The one-dimensional exponential model of [Li–H–H–He]³⁺

Four electrons on a continuous line repel by w(r) = exp(−r/3), in atomic units. Fixed nuclei of charges 3, 1, 1 and 2 at x = −4, 0, 2.5 and 4 attract each with v(x) = −3 exp(−|x + 4|/3) − exp(−|x|/3) − exp(−|x − 2.5|/3) − 2 exp(−|x − 4|/3). E is the lowest triplet, and E′ the second triplet. Nuclear repulsion is not included.

Bounds, including those on v, orbital energies and Onsager's cost, are rounded outwards (lower ones down, upper ones up). Gaps and the percentage recovered come from the printed numbers.

Cutting the line at ±11 with Neumann conditions can only lower E, and v ≥ −0.342 outside. With one, two, three or four electrons out there, their repulsion dropped and the rest bounded as below, the energy is at least −7.456 − 0.342 = −7.798, −5.455 − 2 × 0.342 = −6.139, −2.835 − 3 × 0.342 = −3.861 or −4 × 0.342 = −1.368. So a lower bound for |x| < 11 holds on the whole line, up to −7.798.

At the nuclei, v(−4) = −3 − exp(−4/3) − exp(−13/6) − 2 exp(−8/3) = −3.517, v(0) = −3 exp(−4/3) − 1 − exp(−5/6) − 2 exp(−4/3) = −2.753, v(2.5) = −3 exp(−13/6) − exp(−5/6) − 1 − 2 exp(−0.5) = −2.991 and v(4) = −3 exp(−8/3) − exp(−4/3) − exp(−0.5) − 2 = −3.079. Inside the cuts, orbitals 1 to 6 have energies of at least −2.835, −2.745, −2.445, −2.168, −1.903, −1.578. Dropping w gives E ≥ −2 × 2.835 − 2.745 − 2.445 = −10.860.

Onsager: w is positive definite, so the four electrons with countercharges 1.4, 0.8, 0.6 and 0.7 at −4, 0, 2.5 and 4 have energy ≥ 0, self-terms included. In place of their repulsion, v becomes −1.6 exp(−|x + 4|/3) − 0.2 exp(−|x|/3) − 0.4 exp(−|x − 2.5|/3) − 1.3 exp(−|x − 4|/3), at a cost of ½(4 + 1.4² + 0.8² + 0.6² + 0.7²)w(0) + 0.42w(1.5) + 0.48w(2.5) + 1.68w(4) + 0.84w(6.5) + 0.98w(8) ≤ 4.796. The new levels inside the cuts give E ≥ −2 × 1.357 − 1.339 − 1.028 − 4.796 = −9.877, recovering 53% of w's effect (about 1.85).

A preliminary trial state gives E ≤ −9. Bazley's inequality w ≥ P[P(w + c)⁻¹P]⁻¹P − c holds for any projection P and shift c > 0. If P keeps the orbital products with energy under the cutoff −9 + 6c, all others stay at or above −9, and a finite matrix gives the bound. Projected singly, the pairs in the orbitals (1,1,2,3), even or odd under exchange, would trade means for harmonic means:
pair | number | ⟨w⟩ | 1/⟨1/(w + 0.02)⟩ − 0.02
(1,1) even | 1 | 0.732 | 0.654
(1,2) odd | 1.5 | 0.148 − 0.011 ≈ 0.137 | 0.111
(1,2) even | 0.5 | 0.148 + 0.011 ≈ 0.159 | 0.115
(1,3) odd | 1.5 | 0.317 − 0.029 ≈ 0.288 | 0.195
(1,3) even | 0.5 | 0.317 + 0.029 ≈ 0.346 | 0.202
(2,3) odd | 1 | 0.445 − 0.082 ≈ 0.363 | 0.274
First order is about −10.860 + 0.732 + 1.5 × 0.137 + 0.5 × 0.159 + 1.5 × 0.288 + 0.5 × 0.346 + 0.363 ≈ −8.875. The cutoff −8.88 keeps 92 triplets and gives −9.019. The best trial state's main configurations in the first eight orbitals have these uncertified weights.
orbitals | energy | in that matrix's lowest state | in the best trial state
(1,1,2,3) | −2 × 2.835 − 2.745 − 2.445 = −10.860 | 0.7766 | 0.7789
(1,1,2,4) | −2 × 2.835 − 2.745 − 2.168 = −10.583 | 0.1514 | 0.1476
(1,1,2,5) | −2 × 2.835 − 2.745 − 1.903 = −10.318 | 0.0222 | 0.0207
(1,2,3,4) | −2.835 − 2.745 − 2.445 − 2.168 = −10.193 | 0.0101 | 0.0088
(1,2,3,5) | −2.835 − 2.745 − 2.445 − 1.903 = −9.928 | 0.0073 | 0.0075
(1,2,3,6) | −2.835 − 2.745 − 2.445 − 1.578 = −9.603 | 0.0036 | 0.0042
(1,1,3,5) | −2 × 2.835 − 2.445 − 1.903 = −10.018 | 0.0037 | 0.0041
all others | – | 0.0251 | 0.0282

Rayleigh–Ritz with walls at ±11 gives upper bounds, and gaps are relative to w's effect, 1.85.
c | cutoff | Neumann states | lower | upper | gap | time
0.02 | −8.88 | 92 | −9.019 | −9.004 | 0.81% | 50 ms
0.15 | −8.1 | 250 | −9.0122 | −9.0069 | 0.29% | 90 ms
0.3 | −7.2 | 629 | −9.0101 | −9.0075 | 0.14% | 0.26 s
So −9.0101 ≤ E ≤ −9.0075. The trial state has ⟨Σw⟩ ≈ 1.75 and largest natural occupations 1.989, 0.999, 0.998, 0.010, with 1.95, 0.66, 0.60 and 0.79 electrons nearest to x = −4, 0, 2.5 and 4.

The same method encloses the other state.
state | bound without w (inside the cuts) | main orbitals and weight | lower | upper | minus E
second triplet | −10.770 | (1,2,2,3), 74% | −8.8682 | −8.8664 | [0.1393, 0.1437]

Moving the four nuclei gives:
spacings | nuclear repulsion | that plus E | E′ − E
3, 1.5, 0.5 | 6.2326 | [−4.5636, −4.5612] | [0.1204, 0.1252]
3.5, 2, 1 | 4.7834 | [−4.9810, −4.9786] | [0.0368, 0.0413]
4, 2.5, 1.5 | 3.72622 | [−5.2839, −5.2812] | [0.1393, 0.1437]
4.5, 3, 2 | 2.9410 | [−5.4745, −5.4700] | [0.2325, 0.2395]
5.5, 4, 3 | 1.8924 | [−5.6799, −5.6746] | [0.1550, 0.1655]
The total falls at each step outwards.